Lower bounds from spin-reflection positivity for a C₁₂H₁₂ non-Kekulé diradical with one square in the extended Hubbard model

The molecule is C₁₂H₁₂, with the SMILES [CH2]C(=C)C1=C([CH2])C(=CC=C)C1=C. Its 12 carbons, numbered in that order, have one π orbital each, and the 12 bonds are 1–2–3, 4–5–6, 7–8–9–10, 11–12, 2–4, 4–11, 5–7 and 7–11. The Hamiltonian is H = −t Σ hᵢⱼ + U Σ nᵢ↑nᵢ↓ + V Σ (nᵢ − 1)(nⱼ − 1), where hᵢⱼ = Σσ (c†ᵢσ cⱼσ + h.c.) hops along a bond. Here t = 1, U = 8 and V = 1.5 on the bonds, so energies are in units of t.

E(M) is the lowest energy of this finite lattice model with 12 π electrons and Sᶻ = M, that is, with total spin at least M. We certify these energies and the spin gap.

Bounds are rounded outwards (lower ones down, upper ones up), unless marked ≈. Differences and percentages come from the printed numbers.

Atoms 1, 3, 4, 6, 7, 9 and 12 form one sublattice, against five in the other, and we start from half the difference, M = 1. Exchange particles and holes for the down spins, with a sign on one sublattice. A state becomes a 792×792 matrix W, indexed by the occupations a of seven up electrons and b of seven down holes. H acts as L(W) = TW + WT + D∘W, where T is the spinless hopping, ∘ multiplies entries, and D(a, b) = ½Σᵢⱼ Vᵢⱼ(aᵢ − bᵢ)(aⱼ − bⱼ) with Vᵢᵢ = 8. Moving one electron from atom 1 to 2 costs D = 8 − 1.5 = 6.5. The matrix V has no eigenvalue below 4.28, so the cross term −a·Vb is minus a Gram matrix.

Replacing a Hermitian W by |W| can't raise that term and changes no other, so some lowest state has W₀ ⪰ 0 (Lieb). If W ≻ 0 and L(W) ⪰ eW, then E(1) tr(W₀W) = tr(W₀L(W)) ≥ e tr(W₀W). This matrix form of Barta's bound needs only 792×792 factorizations for 627,264 amplitudes. The Hückel levels are ±2.478, ±1.675, ±1.353, ±1, ±0.471 and 0 (twice). W = 1 has L(W) = 2T, so the lowest seven give e ≈ 2×(−6.977) = −13.954. The best determinant found gives −3.51973 and a converged Lanczos vector −4.43017. Errors below are measured from the latter, as shares of the correlation energy between the two, 0.91044.

The matrix exp(−βT) is a projected spin-density-wave state, and multiplying its entries by exp(−gD), a Jastrow factor, keeps it positive. With tr W² = 1 and δ = 10⁻⁷ added to the diagonal, the largest e and the Rayleigh quotient bracket E(1) (a dash is below −100):

β | g = 0 | g = 0.05 | g = 0.1 | g = 0.2 | g = 0.3
0.15 | [−8.5, −2.8] | [−9.8, −2.2] | [−10.8, −1.7] | [−12.2, −0.9] | [−13.0, −0.5]
0.3 | [−8.6, −3.67] | [−6.7, −3.43] | [−8.3, −2.9] | [−10.7, −1.7] | [−12.2, −0.9]
0.4 | [−22, −3.48] | [−6.0, −3.75] | [−6.9, −3.4] | [−9.8, −2.2] | [−11.6, −1.2]
0.7 | [–, −1.5] | [−22, −3.4] | [−6.4, −3.97] | [−7.8, −3.1] | [−10.4, −1.9]
1.5 | [–, 2.4] | [−53, −1.1] | [−18, −3.2] | [−7.4, −3.97] | [−9.0, −2.7]
3 | [–, 4.4] | [−69, 0.5] | [−27, −2.2] | [−15, −3.96] | [−15, −3.0]

The best lower bound here, at β = 0.4 and g = 0.05, errs by 172%, and the best upper bound, at β = 0.7 and g = 0.1, by 51%. Lanczos vectors grown from W = 1 needn't be positive, so δ is tuned for their lower bounds.

steps | least eigenvalue of W | δ | E(1) ≥ | error | E(1) ≤ | error
4 | −0.006 | 0.03 | −6.61 | 239% | −3.719 | 78%
8 | −0.01 | 0.03 | −7.26 | 311% | −4.188 | 27%
12 | −0.007 | 0.03 | −9.14 | 517% | −4.327 | 11%
16 | −0.007 | 0.1 | −10.24 | 638% | −4.378 | 5.7%
24 | −0.003 | 0.03 | −10.15 | 628% | −4.4215 | 0.95%
32 | −5×10⁻⁴ | 0.003 | −8.46 | 443% | −4.42932 | 0.093%
48 | −3×10⁻⁵ | 3×10⁻⁴ | −6.90 | 271% | −4.43015 | 0.0022%

After 159 Lanczos steps, W's eigenvalues begin 0.571, 0.311, 0.242, 0.232 and 0.212. With δ = 10⁻¹⁰ it proves −4.43018 ≤ E(1) ≤ −4.43017, in 17 s. Other sectors go the same way.

M | size of W | free electrons | E(M) ≥ | E(M) ≤ | E(M) − E(M − 1)
0 | 924 | −13.954 | −4.4302 | −4.4301 | –
1 | 792 | −13.954 | −4.4302 | −4.4301 | [−0.0001, 0.0001]
2 | 495 | −13.012 | −4.1821 | −4.1820 | [0.2480, 0.2482]
3 | 220 | −11.012 | −3.4689 | −3.4688 | [0.7131, 0.7133]
4 | 66 | −8.306 | −2.6106 | −2.6105 | [0.8582, 0.8584]
5 | 12 | −4.956 | −1.5352 | −1.5351 | [1.0753, 1.0755]
6 | 1 | 0.000 | 0.0000 | 0.0000 | [1.5351, 1.5352]

So E(1) belongs to a triplet, no state lies more than 0.0001 below it, and the lowest state of higher spin is 0.2480 to 0.2482 above it, against 0.942 for free electrons.